Ten spin-polarized electrons on Haldane's sphere at 2l = 27 with Coulomb repulsion

N = 10 spin-polarized electrons share the 28 orbitals of one Landau level on a sphere, a finite shell with l = 27/2. That is the value 2l = (5/2) N + 2 of the conjugate Read–Rezayi ν = 2/5 state. With n_m the number of pairs of angular momentum 2l − m (m odd), and Haldane's pseudopotentials V_m as coefficients,
H = 0.4626 n₁ + 0.2946 n₃ + 0.2366 n₅ + 0.2055 n₇ + 0.1858 n₉ + 0.1723 n₁₁ + 0.1625 n₁₃ + 0.1552 n₁₅ + 0.1497 n₁₇ + 0.1455 n₁₉ + 0.1425 n₂₁ + 0.1404 n₂₃ + 0.1391 n₂₅ + 0.1386 n₂₇.
These are the rounded values for 1/r (in units of e²/εℓ) in the n = 0 Landau level, with r the chord in magnetic lengths ℓ and radius √(27/2). There is no neutralizing background. Bound the ground-state energy E.

Bounds are rounded outwards (lower ones down, upper ones up), and the certificate's constant down. Gaps come from the printed numbers.

The 14 numbers n_m ≥ 0 sum to 45. Spread evenly over the pair states they give 10.565, the mean energy of all 1.3×10⁷ states. The occupations 1000000111110000000001111000 of the L_z orbitals give E ≤ 9.724. An unrestricted determinant (0.2 s) gives E ≤ 9.545. The best vector in 246,448 occupation states (20 s) gives E ≤ 9.281. Gaps to the best upper bound are given as shares of the 1.284 gained below that mean.

Minimizing ⟨H⟩ over mean n_m, under conditions that every state obeys, bounds E from below. The rank-k density multipole has the square G_k = 10 + 2 Σ R_k(m) n_m ≥ 0, where the 6j symbol in R_k(m) = 28(−1)^m{27/2 27/2 27−m; 27/2 27/2 k} makes it a polynomial in x = (27 − m)(28 − m)/391.5 − 1: R₁ = x, R₂ = (783 x² + 2 x − 261)/520.
With G₁ alone, the minimum 8.429 has n₇ = 45/13 and n₉ = 540/13, where R₁ ≈ 0.073, −0.126 and G₁ = 0. Dually, with rounded multipliers, every V_m ≥ 0.1983 + 0.0989 R₁, and Σ R_k n_m ≥ −5, so E ≥ 45·0.1983 − 5·0.0989 ≥ 8.429.
With G₁ and G₂ alone, the minimum 8.963 has n₅ ≈ 13.32, n₇ ≈ 21.24 and n₂₇ ≈ 10.44, where R₂ ≈ −0.372, −0.494, 1.000 and G₁ = G₂ = 0. Dually, again with rounded multipliers, every V_m ≥ 0.2169 + 0.1190 R₁ + 0.0407 R₂, so E ≥ 45·0.2169 − 5·0.1597 ≥ 8.962.
With G₁, …, G₃ alone, the minimum 9.171 has n₃ ≈ 3.32, n₅ ≈ 21.94, n₁₅ ≈ 8.57 and n₁₇ ≈ 11.16, where R₃ ≈ −0.424, −0.384, 0.363, 0.154 and G₁ = G₂ = G₃ = 0.
With G₁, …, G₄ alone, the minimum 9.191 has n₃ ≈ 4.49, n₅ ≈ 19.72, n₁₃ ≈ 2.10, n₁₅ ≈ 16.30 and n₂₇ ≈ 2.38, where R₄ ≈ −0.359, 0.071, −0.223, −0.410, 1.000 and G₁ = G₂ = G₃ = G₄ = 0.
Each row gives the bound, and the multipole that its minimum violates most, both from unrounded n_m.
conditions | E ≥ | gap | worst multipole | time
G_k, k ≤ 1 | 8.429 | 66% | G₂ = −33 | <1 ms
G_k, k ≤ 2 | 8.963 | 25% | G₁₇ = −26 | <1 ms
G_k, k ≤ 3 | 9.171 | 8.6% | G₁₅ = −6.3 | 1 ms
G_k, k ≤ 4 | 9.191 | 7.0% | G₇ = −11 | 2 ms
G_k, k ≤ 5 | 9.191 | 7.0% | G₇ = −11 | 2 ms
G_k, k ≤ 6 | 9.191 | 7.0% | G₇ = −11 | 2 ms
G_k, k ≤ 8 | 9.193 | 6.9% | G₁₄ = −4.9 | 4 ms
G_k, k ≤ 10 | 9.193 | 6.9% | G₁₄ = −4.9 | 4 ms
G_k, k ≤ 12 | 9.193 | 6.9% | G₁₄ = −4.9 | 5 ms
G_k, k ≤ 16 | 9.195 | 6.7% | all ≥ 0 | 10 ms
Onsager's choice, subtracting the potential's own multipole expansion, gives 7.196 (gap 162%).

A rounded certificate for the full linear program subtracts
0.0767 G₁ + 0.0408 G₂ + 0.0161 G₃ + 0.0036 G₄ + 0.0002 G₇ + 0.0004 G₁₃ + 0.0009 G₁₄ + 0.0009 G₁₅ + 0.0005 G₁₆
from H, leaving the constant −1.40100 and pair energies ≥ 0.23541. So E ≥ 45·0.23541 − 1.40100 ≥ 9.192. The best trial state's excess of 0.089 over that sits, by unrounded values, in G₃ (33%), G₄ (24%), G₂ (16%), G₁₅ (5%), G₁₄ (5%) and G₁₆ (3%), with the other 14% in smaller terms. The unrounded certificate, which isn't printed, proves the stronger 9.195.

For cubic O, O†O + OO† has no three-body part, so it constrains the n_m too. Its positivity for O = a†a†a† (T1: 36 blocks up to 5×5, 80 ms) leaves the bound as it is. Adding O = a†a†a (T2: 40 blocks up to 14×14, 0.2 s) gives 9.260 (gap 1.6%). In all, 9.260 ≤ E ≤ 9.281, with the lower bound from the run with T2, whose own certificate isn't printed.

The mean n_m for m ≤ 19 at each optimum, and the structure factor from all the unrounded n_m (uncertified):
m | x | spread evenly | linear program | + T1, T2 | best trial
1 | 0.79 | 6.31 | 0 | 0.00 | 0.02
3 | 0.53 | 5.83 | 4.97 | 8.97 | 9.79
5 | 0.29 | 5.36 | 18.06 | 8.38 | 6.87
7 | 0.07 | 4.88 | 1.41 | 4.95 | 4.58
9 | −0.13 | 4.40 | 0 | 3.22 | 4.04
11 | −0.31 | 3.93 | 0.34 | 3.18 | 4.00
13 | −0.46 | 3.45 | 4.61 | 3.65 | 3.85
15 | −0.60 | 2.98 | 9.52 | 3.77 | 3.40
17 | −0.72 | 2.50 | 2.08 | 3.33 | 2.79
19 | −0.82 | 2.02 | 1.16 | 2.52 | 2.17
G_k/10 for k = 1, …, 12, linear program: 0, 0, 0, 0, 2.56, 2.26, 0, 0.26, 1.23, 0.93, 1.80, 1.11.
+ T1, T2: 0.00, 0.03, 0.12, 0.48, 1.66, 1.49, 1.19, 1.03, 0.90, 0.78, 0.66, 0.56.
Best trial: 0.00, 0.03, 0.18, 0.58, 1.30, 1.57, 1.37, 1.10, 0.87, 0.68, 0.56, 0.49.

Adding ⟨H⟩ ≤ 9.281 and extremizing each quantity proves that every ground state has ⟨n₁⟩ ≤ 0.27, 8.15 ≤ ⟨n₃⟩ ≤ 10.35, 9.46 ≤ ⟨G₆⟩ ≤ 23.48 and G₁ ≤ 0.275. As L(L + 1) = 195.75 G₁, its angular momentum is L ≤ 6, out of a possible 90.